A band-filling lower bound for the Hubbard model on the chain at n = 3/5

Spin-½ electrons move on an infinite one-dimensional lattice. The bonds are j–(j+1). Each site has two bonds.

  H = −Σ_bonds t T_ij + Σ_sites U d_i,

with T_ij = Σ_σ (c†_iσ c_jσ + h.c.), n_i = n_i↑ + n_i↓ and d_i = n_i↑ n_i↓. Here t = 1 and U = 2. There are n = 3/5 electrons per site, and e is the ground-state energy per site. How well does Pauli's principle for the Hubbard operators bound e?

Bounds are rounded outwards (lower ones down, upper ones up). Gaps and percentages come from the printed numbers.

All sites are equivalent, so a ground state averaged over lattice symmetries and spin rotations has ⟨n_iσ⟩ = 3/10. Split c_σ into ξ_σ = c_σ(1 − n_−σ) and η_σ = c_σ n_−σ. Their mean anticommutators are 7/10 and 3/10, with no cross term. On a site Σ_σ η†η = 2d and ξ†η = 0, so for any μ and λ, H − μN is a quadratic form in (ξ, η). Each level ε of the hopping matrix gives it the block [[ε − μ, ε − λ], [ε − λ, ε − μ + 1]]. Since 0 ≤ A†A ≤ {A, A†} for any sum A of these operators, the matching block of occupations lies between 0 and diag(7/10, 3/10). Its least energy f is the sum of the negative eigenvalues of that diagonal matrix times the form's block. They solve E² − τE + D = 0, with τ the product's trace and D its determinant. With both spins,
  e ≥ 0.6μ + 2 avg f(ε),
where avg is the mean over the levels.

The band is ε = −2 cos k. Let w sum the products of t over the walks of j steps from the origin to each site. By j:
    1: 1 on (−1), (1). Σw² = 2.
    2: 2 on (0); 1 on (−2), (2). Σw² = 6.
    3: 3 on (−1), (1); 1 on (−3), (3). Σw² = 20.
    4: 6 on (0); 4 on (−2), (2); 1 on (−4), (4). Σw² = 70.
    5: 10 on (−1), (1); 5 on (−3), (3); 1 on (−5), (5). Σw² = 252.
    6: 20 on (0); 15 on (−2), (2); 6 on (−4), (4); 1 on (−6), (6). Σw² = 924.
The moment M_j = avg ε^j is (−1)^j w at the start, and M_2j = Σw². So M_2 = 2, M_4 = 6, M_6 = 20 and M_8 = 70, and odd ones vanish.

A site's |t| add up to 2, so x = ε/2 lies in [−1, 1], and any polynomial p(x) ≤ f there gives a bound. It suffices that p ≤ 0, p ≤ τ and p² − τp + D ≥ 0, which exact root isolation confirms. The mean of x^j is M_j/2^j.
  μ = −1.2, λ = −1.6: τ = ε + 1.5, D = 0.042ε + 0.0168, p = −0.271x² + 0.271x − 0.069, and −0.72 + 2(−0.069 − 0.271 × 0.5) gives e ≥ −1.1290.
  μ = −1, λ = −1.4: τ = ε + 1.3, D = 0.042ε + 0.0084, p = −0.21x⁴ + 0.396x³ − 0.208x² + 0.021x − 0.002, and −0.6 + 2(−0.002 − 0.208 × 0.5 − 0.21 × 0.375) gives e ≥ −0.9695.
  μ = −0.9, λ = −1.3: τ = ε + 1.2, D = 0.042ε + 0.0042, p = 0.316x⁶ − 0.18x⁵ − 0.621x⁴ + 0.63x³ − 0.135x² − 0.005x − 0.006, and −0.54 + 2(−0.006 − 0.135 × 0.5 − 0.621 × 0.375 + 0.316 × 0.3125) gives e ≥ −0.9553.
For the last, with each entry rounded from its exact value:
ε | τ | D | roots | f | p
−2 | −0.800 | −0.080 | −0.890, 0.090 | −0.890 | −0.891
−1.5 | −0.300 | −0.059 | −0.435, 0.135 | −0.435 | −0.442
−1 | 0.200 | −0.038 | −0.119, 0.319 | −0.119 | −0.144
−0.5 | 0.700 | −0.017 | −0.023, 0.723 | −0.023 | −0.025
0 | 1.200 | 0.004 | 0.004, 1.196 | 0 | −0.006
0.5 | 1.700 | 0.025 | 0.015, 1.685 | 0 | −0.008
1 | 2.200 | 0.046 | 0.021, 2.179 | 0 | −0.003
1.5 | 2.700 | 0.067 | 0.025, 2.675 | 0 | −0.003
2 | 3.200 | 0.088 | 0.028, 3.172 | 0 | −0.001

Upper bounds come from trial states. Uncorrelated sites, filled at random so as to minimize just the on-site terms, have energy 0. A Hartree–Fock state with no appreciable local spins and about equal densities on all sites gives e ≤ −0.8500. Matrix-product states of bond dimension 16, 40 and 100 give e ≤ −0.8870, −0.8902 and −0.8908. A gap is the distance from a lower bound to −0.8908, relative to the energy 0.8908 gained over the uncorrelated sites.

Higher degrees use longer walks:
highest degree allowed | μ | λ | lower bound | gap | seconds
2 | −1.2 | −1.6 | −1.1290 | 27% | 0.2
4 | −1 | −1.4 | −0.9695 | 8.8% | 0.1
6 | −0.9 | −1.3 | −0.9553 | 7.2% | 0.2
8 | −0.94 | −1.32 | −0.9479 | 6.4% | 0.2
12 | −0.89 | −1.3 | −0.9446 | 6.0% | 0.3
16 | −0.9 | −1.3 | −0.9433 | 5.9% | 0.5
24 | −0.9 | −1.29 | −0.9431 | 5.9% | 0.7

Bounding the two parts of H separately gives −1.0326 for the free band (at degree 24) and 0 for the on-site term, a gap of 16%. The table's last row closes 63% of that. With λ = μ, so that no multiple of ξ†η = 0 is added to H − μ Σ c†c, degree 24 gives −0.9959 in place of −0.9431.

Anderson's bound instead spreads one cell of H − μN over equivalent terms of an operator h on the sites 0 1 2 3 4 5, numbered from 1, and takes its lowest level over all particle numbers. The best weights, at μ = −0.8, round to
  h = −0.2(T_12 + T_56)/2 − 0.49(T_23 + T_45)/2 − 0.31 T_34 + 0.15(d_1 + d_6)/2 + 0.69(d_2 + d_5)/2 + 1.16(d_3 + d_4)/2 + 0.09(n_1 + n_6)/2 + 0.28(n_2 + n_5)/2 + 0.43(n_3 + n_4)/2.
With 0, 1, 2, … electrons the lowest levels are about 0.00, −0.26, −0.423, −0.449, −0.450, −0.38, −0.27, −0.06, 0.20, 0.76, 1.39, 2.41, 3.60. The proved minimum gives e ≥ −0.4498 − 0.8 × 0.6 = −0.9298. A separate certificate, not shown, has less rounded coefficients, and its own minimum over all particle numbers gives −0.9296.
Below, n varies, and new upper bounds are from mean-field states.
n | separate parts | degree 24 | cluster | upper bound
1/4 | −0.4885 | −0.4849 | −0.4833 | −0.4559
1/2 | −0.9026 | −0.8538 | −0.8395 | −0.7753
3/5 | −1.0326 | −0.9431 | −0.9296 | −0.8908
3/4 | −1.1792 | −1.0041 | −0.9925 | −0.8950
1 | −1.2764 | −0.9029 | −0.9017 | −0.7825
The cluster beats the degree-24 bound in every row.

Result: −0.9296 ≤ e ≤ −0.8908, a gap of 4.4%. The lower bound comes from the separate certificate for the cluster. The best mean-field energy found, −0.8500, is too high by 0.0408 to 0.0796.